Zero-point energy of ⁹Be¹¹B⁺ from local energies

The ¹Σ⁺ state of ⁹Be¹¹B⁺, not rotating, is modelled in cm⁻¹ on the whole line by

H = −4.116 d²/dx² + V, V = 13500y² − 500y³ + 1300y⁴, y = 1 − e⁻ˣ < 1.

Here x = 1.1(r − 2.219) for a bond length r in Å, and the reduced mass 4.9556 u gives the kinetic coefficient K = 4.116. V was fitted to CCSD(T)/def2-TZVPP energies from 1.83 to 2.97 Å (rms error 1 cm⁻¹ about its unrounded minimum) and made to keep a single well outside that range; the rounded numbers define H.

Enclose the lowest eigenvalue E₀, and test the spectroscopic formulas for ⁹Be¹¹B⁺ against it. All claims are about this model, not about experiment.

Bounds, including any figure marked "at least", are rounded outwards (lower ones down, upper ones up). Slacks and percentages come from the printed numbers.

Expanding, V = 13500(x² − 1.037x³ + 0.7352x⁴ + …). Perturbation theory then gives levels Y₀₀ + ωₑ(v + ½) − ωₑxₑ(v + ½)², with ωₑ = 2√(4.116·13500) = 471.44883, ωₑxₑ = 3.76072 and Dunham's constant Y₀₀ = 0.16645.

A Morse curve D(y − η)² has levels (2v + 1)√(KD)(1 − η) − K(v + ½)². With D = 13470 and η = 0.00013, V minus that curve is about −0.0002276 + 3.502y + 30y² − 500y³ + 1300y⁴, which is at least −0.07 (lowest at y = −0.031). So

E₀ ≥ √(4.116·13470)·0.99987 − 4.116/4 − 0.07 ≥ 234.33.

For A = d/dx + W(y), H = K A†A + U with U = V − KW² + K(1 − y)dW/dy, so E₀ ≥ min U. A linear W repeats the Morse comparison. A term wy² in W would cancel the −500y³ at w ≈ −1.06, and keeps U bounded below for |w| < √(1300/4.116) = 17.8. Take

W = −0.5184 + 57.33y − 1.05y²,
U ≈ 234.864 + 0.04011y − 24.01y² − 4.462y³ + 1295y⁴.

U has minima 234.753 at y = −0.095 and 234.753 at y = 0.097, so E₀ ≥ 234.75. That removes 68% of the Morse bound's slack. It is still 0.20 under the best upper bound below, 234.9478163. In an uncertified grid solution the discarded K⟨A†A⟩ accounts for 0.00044 cm⁻¹, and the rest is the mean of U above the bound.

From above, take φ = exp(−56.87x − 57.4e⁻ˣ). Integrating by parts, 114.8⟨yⁿ⁺¹⟩ = (1.06 − n)⟨yⁿ⟩ + n⟨yⁿ⁻¹⟩, so ⟨y⟩ = 0.009233, ⟨y²⟩ = 0.00871562724, ⟨y³⟩ = 8.9497×10⁻⁵ and ⟨y⁴⟩ = 0.000226248. The kinetic energy is 4.116·56.87/2, and

E₀ ≤ ⟨H⟩ ≈ 117.038460 + 117.660968 − 0.044748 + 0.294122, at most 234.94881.

The local energy Hφ/φ ≈ 235.102 + 14.18y − 61.23y² − 500y³ + 1300y⁴ has variance σ² = 1.6669. Also V ≥ 13500(y − 0.0004)² − 1, which puts E₁ above 696.6. Temple's inequality, E₀ ≥ ⟨H⟩ − σ²/(E₁ − ⟨H⟩), then lowers ⟨H⟩ by 1.6669/(696.6 − 234.94881) ≈ 0.003611, to E₀ ≥ 234.94519.

Now multiply φ by a polynomial F(y). Any positive ψ gives Barta's bound E₀ ≥ min Hψ/ψ, which is the factorization with W = −ψ′/ψ; a linear program chooses F for it. Temple's bound uses the F of lowest energy (Ritz's). Each slack is the distance below 234.9478163, relative to the anharmonic shift |E₀ − ωₑ/2| = 0.777.

degree ≤ | Barta | slack | Temple | slack | Ritz (upper) | time
0 | 230.55 | 566% | 234.94519 | 0.34% | 234.94881 | 200 ms
2 | 234.15 | 103% | 234.9454 | 0.31% | 234.94874 | 400 ms
4 | 234.79 | 20% | 234.9478082 | 0.0010% | 234.9478181 | 500 ms
6 | 234.9456 | 0.29% | 234.9478162 | 1.3×10⁻⁵% | 234.9478163 | 800 ms
8 | 234.94769 | 0.016% | 234.9478162 | 1.3×10⁻⁵% | 234.9478163 | 1.1 s

Barta's certificate for degree ≤ 4 is F = 1 − 0.0113y + 0.03y² + 0.382y³ + 0.13y⁴. Its local energy dips to 234.796 at y = −0.092 and 234.796 at y = 0.085, while φ has an rms width of 0.093 in y. Sturm's theorem shows that neither F nor (H − 234.79)(Fφ)/φ has a root with y ≤ 1.

Barta's bound passes Temple's for φ alone at degree 6. For ⁹Be¹¹B⁺ the best enclosure is 234.9478162 ≤ E₀ ≤ 234.9478163 cm⁻¹. Hence ωₑ/2 = 235.724 is too high by at least 0.77, ωₑ/2 − ωₑxₑ/4 = 234.784 is too low by at least 0.16 and ωₑ/2 − ωₑxₑ/4 + Y₀₀ = 234.95069 is too high by at least 0.0028.

Gaps and ratios use the printed bounds unless stated. Intermediate decimals and uncertified values are each rounded from full precision. The final lower bound is the table's at degree 6, and the worked certificates are lower rungs.